Exactly solvable pieces for the spin-1/2 Heisenberg model on a partly bond-decorated prismatic pentagonal lattice, J = (1, 1, 1, 1)

Spins 1/2 sit on the infinite prismatic pentagonal lattice with an extra site on each bond of one kind. Its 2D cell has five sites (A, B1, B2, C1, C2), and B2(−1,0) is B2 shifted by (−1,0) cells. Each cell's seven bonds form four symmetry classes:
class 1, J₁ = 1: B1–B2, B1–B2(−1,0) (original bonds, making chains)
class 2, J₂ = 1: B1–C2(0,−1), B2–C1 (making dimers)
class 3, J₃ = 1: A–C1, A–C2 (making three-site paths)
class 4, J₄ = 1: A–A(1,0) (original bonds, making chains)
H = Σ J Sᵢ·Sⱼ counts each bond once, with ħ = 1. Bound the ground-state energy per site, e.

Decimal bounds are rounded outwards (lower ones down, upper ones up). Gaps and percentages come from the printed numbers.

Let cₖ be the mean of ⟨S·S⟩ over class k. The classes have 2/5, 2/5, 2/5 and 1/5 bonds per site, so e = (2/5)c₁ + (2/5)c₂ + (2/5)c₃ + (1/5)c₄. An operator inequality on a small piece, averaged over its symmetry copies, constrains c₁, c₂, c₃ and c₄ in any state. Minimizing e under such constraints gives a lower bound. A piece's sites are numbered as listed, and a sum of spins shares its letter with its quantum number.

Single bonds allow −3/4 ≤ c₁, c₂, c₃, c₄ ≤ 1/4, so e ≥ −21/20, with the optimum c = (−3/4, −3/4, −3/4, −3/4).

Stars.
(a) On the two-arm star {C1, A, B2}, K = S₂+S₃ and T = S₁+K give S₁·K = (1/2)T(T+1) − (1/2)K(K+1) − 3/8, with minimum −1 at (K, T) = (1, 1/2) (next 0 at (0, 1/2), then 1/2 at (1, 3/2)). Its bonds 1–3 (class 2) and 1–2 (class 3) give c₂ + c₃ ≥ −1, which the last optimum's −3/2 violates.
(b) On the three-arm star {B1, B2, B2(−1,0), C2(0,−1)}, K = S₂+S₃+S₄ and T = S₁+K give S₁·K = (1/2)T(T+1) − (1/2)K(K+1) − 3/8, with minimum −5/4 at (K, T) = (3/2, 1) (next −3/4 at (1/2, 0), then 1/4 at (1/2, 1)). Its bonds 1–2, 1–3 (class 1) and 1–4 (class 2) give 2c₁ + c₂ ≥ −5/4, which the last optimum's −9/4 violates.
(c) On the four-arm star {A, C1, C2, A(1,0), A(−1,0)}, K = S₂+S₃+S₄+S₅ and T = S₁+K give S₁·K = (1/2)T(T+1) − (1/2)K(K+1) − 3/8, with minimum −3/2 at (K, T) = (2, 3/2) (next −1 at (1, 1/2), then 0 at (0, 1/2)). Its bonds 1–2, 1–3 (class 3) and 1–4, 1–5 (class 4) give 2c₃ + 2c₄ ≥ −3/2, which the last optimum's −3 violates.
By (a), (b) and (c), e = (1/5)(c₂ + c₃) + (1/5)(2c₁ + c₂) + (1/10)(2c₃ + 2c₄) ≥ −1/5 − 1/4 − 3/20 = −3/5, now at c = (−1/4, −3/4, −1/4, −1/2).

Trial states give upper bounds.
Point the spins in a plane, with A at 0°, B1 at 120°, B2 at 0°, C1 at 180°, C2 at 180°, and turn them by 120° and 240° per cell along the two axes. Then c₁ = (1/4)cos 120°, c₂ = (1/4)cos 180°, c₃ = (1/4)cos 180° and c₄ = (1/4)cos 120°, so e ≤ −11/40 = −0.275.
Put C1 and C2 down and A, B1 and B2 up, reversing with each step along the first axis. Then 1 of 2, 2 of 2, 2 of 2 and 1 of 1 bonds are antiparallel, so c = (0, −1/4, −1/4, −1/4) and e ≤ −1/4 = −0.25.
On each antiparallel bond of class 1, 2 or 3, with i up and j down, now apply exp(−2iθ SˣᵢSʸⱼ), and write s = sin θ, u = cos θ. These gates commute, and a partner of spin S shortens a site's mean spin by u^(2S). Summing 2S over a site's partners gives m = 2. With g = uᵐ⁻¹, a gated bond's ⟨S·S⟩ is multiplied by gᵢgⱼ + s(gᵢ + gⱼ), and any other's by u^(2S) for each partner that its ends don't share:
  c₁ = −(1/8)u² + (1/8)u⁴ − (1/4)su
  c₂ = −(1/4)u² − (1/2)su
  c₃ = −(1/4)u² − (1/2)su
  c₄ = −(1/4)u⁴
At s = 0.53, c ≈ (−0.13761, −0.40449, −0.40449, −0.12928) and e ≤ −0.4044.
Or isolate the bonds {A, A(1,0)}, {B1, C2(0,−1)}, {B2, C1}, {C2, B1(0,1)} and {B2(0,1), C1(0,1)}, repeated by (2,0) and (1,−1). Rotation-averaged ground states make all other bonds vanish. So e ≤ (−5 × 3/4)/10 = −3/8 = −0.375.

Each row keeps the pieces above it, except in the last column. Gaps run from the exact fractions above to the −0.4044 of the gated state, relative to its magnitude.
pieces added | inequalities kept for these pieces (the strongest for each left side) | e ≥ | gap | e ≥ from these and single bonds
single bonds | 8 | −1.0500 | 160% | −1.0500
stars | 9 | −0.6000 | 48% | −0.6000
Of the inequalities kept in all rows together, six aren't printed above, as no bound in the table needs them.

So −0.6000 ≤ e ≤ −0.4044. The gated state leaves slack 0.1910 in (a), 0.5703 in (b) and 0.4325 in (c). Multiplied by 1/5, 1/5 and 1/10, that is 20%, 58% and 22% of the gap of 0.1956. With e ≤ −0.4044, the inequalities above force c₁ ≤ 0.239.

Varying J₂ alone also uses:
  2c₁ ≥ −1, from equal weights on the two-arm star {B1, B2, B2(−1,0)}
  2c₃ + c₄ ≥ −5/4, from equal weights on the three-arm star {A, C1, C2, A(1,0)}
The bound is then a broken line:
J₂ | optimal c | e ≥
0 to 1/2 | (−1/2, −1/4, −1/2, −1/4) | −9/20 − (1/10)J₂
1/2 to 1 | (−3/8, −1/2, −1/2, −1/4) | −2/5 − (1/5)J₂
1 to 2 | (−1/4, −3/4, −1/4, −1/2) | −3/10 − (3/10)J₂